Two proposed lower bounds for three attracting masses, 3, 3 and 5

In the 3D continuum (ħ = 1), three particles with masses 3, 3 and 5 have
H = p₁²/6 + p₂²/6 + p₃²/10 − 1/r₁₂ − 1/r₁₃ − 5/r₂₃.
E is the bottom of the spectrum at zero total momentum, with no exchange symmetry imposed.
Test these claims.
(a) The local energy of exp(−3r₁₂/2 − 15r₁₃/8 − 75r₂₃/8) is −201/8 − (15/16)·cos θ₁ − (75/16)·cos θ₂ − (225/64)·cos θ₃, with θᵢ the angle at i. A triangle's cosines sum to at most 3/2, at 60°, so E ≥ −201/8 − (15/16 + 75/16 + 225/64)/2.
(b) E is concave in the inverse masses and couplings, so they may be replaced by their means, 13/45 and 7/3. Hall and Post's bound then gives E ≥ −(9/8)·(7/3)²/(13/45).

Final and intermediate bounds are rounded outwards (lower ones down, upper ones up) unless marked otherwise, with their coefficients rounded in the safe direction. The gap comes from the printed bounds.

1. A trial state. Any state's mean energy bounds E from above. Put r₁₂ = x + y, r₁₃ = x + z, r₂₃ = y + z, with volume r₁₂r₁₃r₂₃ dx dy dz. For the weight exp(−αx − βy − γz), let Π = αβγ. In units of 1/Π³, the overlap (the integral of 1) is 2(α + β + γ)(αβ + αγ + βγ) − 4Π, and the integral of 1/r₁₂ is 2α²β² + (α + β + γ)Π. By parts, ψ = e^(−F) has ⟨p²⟩ = ⟨∇²F⟩/2. Take ψ = exp(−r₁₂/2 − r₁₃ − 7r₂₃/2).
ψ² has (α, β, γ) = (3, 8, 9), Π = 216 and overlap 2·20·123 − 4·216 = 4056. 1/r₁₂ gives 2·24² + 4320 = 5472, 1/r₁₃ gives 2·27² + 4320 = 5778 and 1/r₂₃ gives 2·72² + 4320 = 14688.
Then p₁² gives (1/2)·5472 + 5778 = 8514, p₂² gives (1/2)·5472 + (7/2)·14688 = 54144 and p₃² gives 5778 + (7/2)·14688 = 57186. The kinetic energy is (1/6)·8514 + (1/6)·54144 + 0.1·57186 = 16161.6 and the net attraction is 5472 + 5778 + 5·14688 = 84690.
Multiplying the exponents by λ gives ⟨H⟩ ≤ 3.9847λ² − 20.880λ. At λ ≈ 2.620, E ≤ −20.880²/(4·3.9847) ≤ −27.35.

2. A bound that holds. Each of these momenta is conjugate to its pair's separation, and is squared using p₁ + p₂ + p₃ = 0:
k₁₂ = 0.9p₁ − p₂/10, k₁₂² = 0.9p₁² + p₂²/10 − 0.09p₃²
k₁₃ = 0.9p₁ − p₃/10, k₁₃² = 0.9p₁² − 0.09p₂² + p₃²/10
k₂₃ = 5p₂/8 − 3p₃/8, k₂₃² = −15p₁²/64 + 5p₂²/8 + 3p₃²/8
The kinetic energy is at least 0.128k₁₂² + 0.125k₁₃² + 0.264k₂₃², term by term:
p₁²: 0.9·0.128 + 0.9·0.125 − (15/64)·0.264 ≤ 1/6
p₂²: 0.1·0.128 − 0.09·0.125 + (5/8)·0.264 ≤ 1/6
p₃²: −0.09·0.128 + 0.1·0.125 + (3/8)·0.264 ≤ 0.1
As ak² − g/r ≥ −g²/(4a), E ≥ −(1/0.128 + 1/0.125 + 25/0.264)/4 ≥ −27.63.

3. The claims.
(a) comes to −29.69 (rounded up). That's true, as E ≥ −27.63, but the argument fails. With unequal weights the equilateral triangle isn't the worst: the cosine terms reach 75/16 + 225/64 − 15/16 ≈ 7.266, not 4.570.
(b) comes to −21.21 (rounded down), and is false: the trial state lies at least 6.14 below it. Concavity runs the other way: the symmetric system is the mean of the six relabellings of this one, so its energy is at least E.

Result: −27.63 ≤ E ≤ −27.35. The gap is 1.0% of the trial state's total binding, 27.35.